Bounds on the lowest ²A₁ and ⁴B₂ levels of three electrons on charges 3/2, 1, 1 and 1 (square, R = 2 bohr)

Three electrons move in the continuum around fixed point charges: X(1), X(2), X(3) and X(4) go round a square of side R, where R = 2. In atomic units Ĥ = h₁ + h₂ + h₃ + 1/r₁₂ + 1/r₁₃ + 1/r₂₃, with h = −∇²/2 − (3/2)/r_X(1) − 1/r_X(2) − 1/r_X(3) − 1/r_X(4). Energies omit the Coulomb energy among the centres, 2·1/2 + 2·(3/2)/2 + 1/2.828 + (3/2)/2.828 ≈ 3.384. The point group is C2v, with X(1) at (0, 0, 1.26), X(2) at (0, 1.41, −0.16), X(3) at (0, 0, −1.57) and X(4) at (0, −1.41, −0.16). In each of the sectors ²A₁ (totally symmetric) and ⁴B₂ (transforming like y), the levels are E₀ ≤ E₁ ≤ …, with each multiplet counted once. Enclose E₀.

Bounds are rounded outwards (lower ones and ρ down, upper ones up). Percentage gaps come from the printed numbers.

The simplest bound unites the centres. With the hydrogen-like g_A = −∇²/2 − 4.5/r_A, h = (1/3)g_X(1) + (2/9)g_X(2) + (2/9)g_X(3) + (2/9)g_X(4), so dropping the repulsion and filling each g's shells gives at least −22.78125 for doublets (1s² 2s) and −15.1875 for quartets (1s 2s 2p). The states of h below −0.507 are counted by the eigenvalues above 1 of its Birman–Schwinger kernel. Expanding that in 1540 Sturmians, with a bound on the rest, shows that eigenvalue number 29 is at most 0.963, so there are only 28: 12×a₁ + 7×b₂ + 6×b₁ + 3×a₂. Gaussian orbitals |i⟩ approximate those, and 5×a₁ + 3×b₂ + b₁ + a₂ more allow for correlation. Bounds on their residuals prove h ≥ Σ eᵢ|i⟩⟨i| − 0.507(1 − P), where P projects on all 38. These are the main ones used below, with their radius about the centre of charge, their mean inverse distance from each kind of centre (which shows where they sit) and their e:

orbital | √⟨r²⟩ | ⟨1/r_X(1)⟩ | ⟨1/r_X(2)⟩ | ⟨1/r_X(3)⟩ | e
1a₁ | 1.45 | 1.23 | 0.62 | 0.48 | −2.6041
2a₁ | 1.77 | 0.81 | 0.57 | 0.86 | −2.0480
1b₂ | 1.86 | 0.51 | 0.83 | 0.48 | −1.8712
1b₁ | 2.19 | 0.51 | 0.46 | 0.43 | −1.4240
3a₁ | 2.2 | 0.54 | 0.62 | 0.80 | −1.4230
4a₁ | 3.0 | 0.47 | 0.41 | 0.37 | −1.1780
2b₂ | 2.7 | 0.47 | 0.44 | 0.41 | −1.0943
1a₂ | 3.0 | 0.36 | 0.40 | 0.34 | −0.9627

Without repulsion a configuration has its bare energy, the sum of its e. Bazley's projection restores part of the repulsion: by Cauchy–Schwarz, 1/r₁₂ is at least the operator that is (Q r₁₂ Q)⁻¹ on a set Q of orbital pairs and 0 elsewhere. One use of it is to split Ĥ into pairs, as half the sum of hᵢ + hⱼ + 2/rᵢⱼ. Each term is then above −3.831 (³A₁) as a triplet and −4.036 (¹A₁) as a singlet. That gives (3/4)(−3.831 − 4.036) ≥ −5.901 for doublets, which have on average 3/2 pairs of each kind, and (3/2)(−3.831) ≥ −5.747 for quartets, whose three pairs are all triplets. With the three projected repulsions kept together, a state with an electron outside P is only known to lie above the other two electrons' bound plus that electron's −0.507. That is a ceiling on the bounds, at −4.557 − 0.507 = −5.064 for doublets and −4.227 − 0.507 = −4.734 for quartets. With all pairs in Q, the sectors with the lowest bounds are:

sector | lowest configuration | bare | configurations | E₀ ≥
²A₁ | (1a₁)² 2a₁ | −2.6041 − 2.6041 − 2.0480 = −7.2562 | 4997 | −5.656
²B₂ | (1a₁)² 1b₂ | −2.6041 − 2.6041 − 1.8712 = −7.0794 | 4822 | −5.521
²B₁ | (1a₁)² 1b₁ | −2.6041 − 2.6041 − 1.4240 = −6.6322 | 4307 | −5.167
²A₂ | (1a₁)² 1a₂ | −2.6041 − 2.6041 − 0.9627 = −6.1709 | 4152 | ceiling
⁴B₂ | 1a₁ 2a₁ 1b₂ | −2.6041 − 2.0480 − 1.8712 = −6.5233 | 2226 | −5.252
⁴A₁ | 1a₁ 2a₁ 3a₁ | −2.6041 − 2.0480 − 1.4230 = −6.0751 | 2184 | −4.866
⁴B₁ | 1a₁ 2a₁ 1b₁ | −2.6041 − 2.0480 − 1.4240 = −6.0761 | 2024 | −4.865
⁴A₂ | 1a₁ 1b₂ 1b₁ | −2.6041 − 1.8712 − 1.4240 = −5.8993 | 2002 | ceiling

The next bare energies in ²A₁ are 1a₁ (2a₁)² at −6.7001, (1a₁)² 3a₁ at −6.6312 and (1a₁)² 4a₁ at −6.3862. The next bare energies in ⁴B₂ are 1a₁ 1b₂ 3a₁ at −5.8983, 1a₁ 2a₁ 2b₂ at −5.7464 and 1a₁ 1b₂ 4a₁ at −5.6533. With Q limited to pairs of the lowest orbitals (31 s in all), the ceiling and the first two levels' bounds are:

orbitals | ²A₁ ceiling | E₀ ≥ | E₁ ≥ | ⁴B₂ ceiling | E₀ ≥ | E₁ ≥
2 | −5.112 | −6.347 | −6.029 | −4.983 | −6.128 | −5.899
3 | −5.106 | −6.022 | −5.777 | −4.764 | −5.493 | −5.351
4 | −5.103 | −6.019 | −5.774 | −4.764 | −5.493 | −5.351
6 | −5.089 | −5.719 | −5.563 | −4.752 | −5.339 | −5.306
9 | −5.087 | −5.709 | −5.507 | −4.749 | −5.291 | −5.130
13 | −5.084 | −5.701 | −5.308 | −4.747 | −5.284 | −4.930
28 | −5.080 | −5.691 | −5.296 | −4.743 | −5.275 | ceiling
33 | −5.070 | −5.674 | −5.276 | −4.738 | −5.262 | ceiling
38 | −5.064 | −5.656 | −5.262 | −4.734 | −5.252 | ceiling

For a normalized ψ of K symmetrized correlated Gaussians, λ = ⟨Ĥ⟩ is an upper bound and r = (Ĥ − λ)ψ is the residual. If λ < ρ ≤ E₁, then (Ĥ − E₀)(Ĥ − ρ) ≥ 0, which gives Temple's E₀ ≥ λ − ‖r‖²/(ρ − λ). Even with half its kinetic energy, h is certified to stay above −4. So with T the electrons' kinetic energy and any s > 0, Ĥ + c ≥ (T + s)/2 for c = 12 + s/2. Dividing the product by Ĥ + c discounts the residual's short wavelengths, and gives the weighted bound E₀ ≥ λ − μ(ρ + c)/(ρ − λ) for a certified μ ≥ 2⟨r|(T + s)⁻¹|r⟩. Both norms are rounded up far enough to cover the rounding of λ.

²A₁ has ρ = −5.262, s = 2 and c = 13:

K | λ | ‖r‖² | μ | Temple's bound | weighted bound | seconds
2 | −5.394 | 2.73 | 0.291 | −26.1 | −22.453 | 0.2
4 | −5.484 | 2.60 | 0.203 | −17.2 | −12.560 | 0.4
8 | −5.548 | 1.91 | 0.108 | −12.23 | −8.471 | 0.8
16 | −5.584 | 1.50 | 0.0505 | −10.25 | −6.798 | 2.1
32 | −5.603 | 1.05 | 0.0202 | −8.69 | −6.062 | 5.5
64 | −5.610 | 0.595 | 0.00697 | −7.32 | −5.765 | 22
128 | −5.6132 | 0.341 | 0.00226 | −6.585 | −5.6630 | 85

In the last row ρ − λ = 0.3512, so the weighted bound subtracts 0.00226·7.738/0.3512 ≤ 0.0498.

⁴B₂ has ρ = −4.734, s = 2 and c = 13:

K | λ | ‖r‖² | μ | Temple's bound | weighted bound | seconds
2 | −5.041 | 2.48 | 0.253 | −13.12 | −11.854 | 0.2
4 | −5.148 | 2.34 | 0.137 | −10.81 | −7.884 | 0.3
8 | −5.198 | 1.70 | 0.0652 | −8.87 | −6.360 | 0.8
16 | −5.222 | 1.23 | 0.0305 | −7.75 | −5.739 | 2.5
32 | −5.233 | 0.761 | 0.0109 | −6.76 | −5.414 | 6.7
64 | −5.2377 | 0.439 | 0.00328 | −6.110 | −5.2916 | 24
128 | −5.2388 | 0.226 | 0.000928 | −5.687 | −5.2540 | 91

In the last row ρ − λ = 0.5048, so the weighted bound subtracts 0.000928·8.266/0.5048 ≤ 0.0152.

Here are the lower bounds together. In brackets is each one's gap to the best upper bound, relative to the ionization energy (the ion's ground energy, from a separate trial function, less this level's upper bound: −4.535 + 5.613 = 1.078 for ²A₁) and the mean electron repulsion (1.210 for ⁴B₂).

method | ²A₁ | ⁴B₂
united centres | −22.782 (1593%) | −15.188 (822%)
bare | −7.2562 (152%) | −6.5233 (106%)
pairs | −5.901 (27%) | −5.747 (42%)
Bazley, 38 orbitals | −5.656 (4.0%) | −5.252 (1.1%)
Temple | −6.585 (90%) | −5.687 (37%)
weighted | −5.6630 (4.6%) | −5.2540 (1.3%)
E₀ ∈ | [−5.656, −5.6132] | [−5.252, −5.2388]

⁴B₂ − ²A₁ is in [0.3612, 0.4172], and the first row whose bound on ⁴B₂ proves that order is "Bazley, 38 orbitals". Adding at most 3.384 for the centres puts ²A₁ below −2.229, at least 0.104 below separated centres with one 1s electron on a charge 3/2, one 1s electron on a charge 1 and one 1s electron on another charge 1 (−9/8 − 1/2 − 1/2 = −2.125), which is not the only way to break up. Adding at least 3.383 for the centres puts ⁴B₂ above −1.869, at least 0.256 above separated centres with one 1s electron on a charge 3/2, one 1s electron on a charge 1 and one 1s electron on another charge 1. The lowest doublet is ²A₁, as the same methods give ²B₂ ≥ −5.521, ²B₁ ≥ −5.167 and at least −5.064 in every other sector. The lowest quartet is ⁴B₂, as the same methods give ⁴A₁ ≥ −4.866, ⁴B₁ ≥ −4.865 and at least −4.734 in every other sector. The last trial functions have these means, which are not bounds (Σ runs over the electrons or their pairs, and equivalent centres are averaged):

state | kinetic energy | r₁₂ | Σ1/rᵢⱼ | Σ1/r_X(1) | Σ1/r_X(2) | Σ1/r_X(3)
²A₁ | 2.398 | 2.53 | 1.460 | 2.707 | 1.756 | 1.900
⁴B₂ | 2.752 | 2.79 | 1.210 | 2.403 | 1.912 | 1.772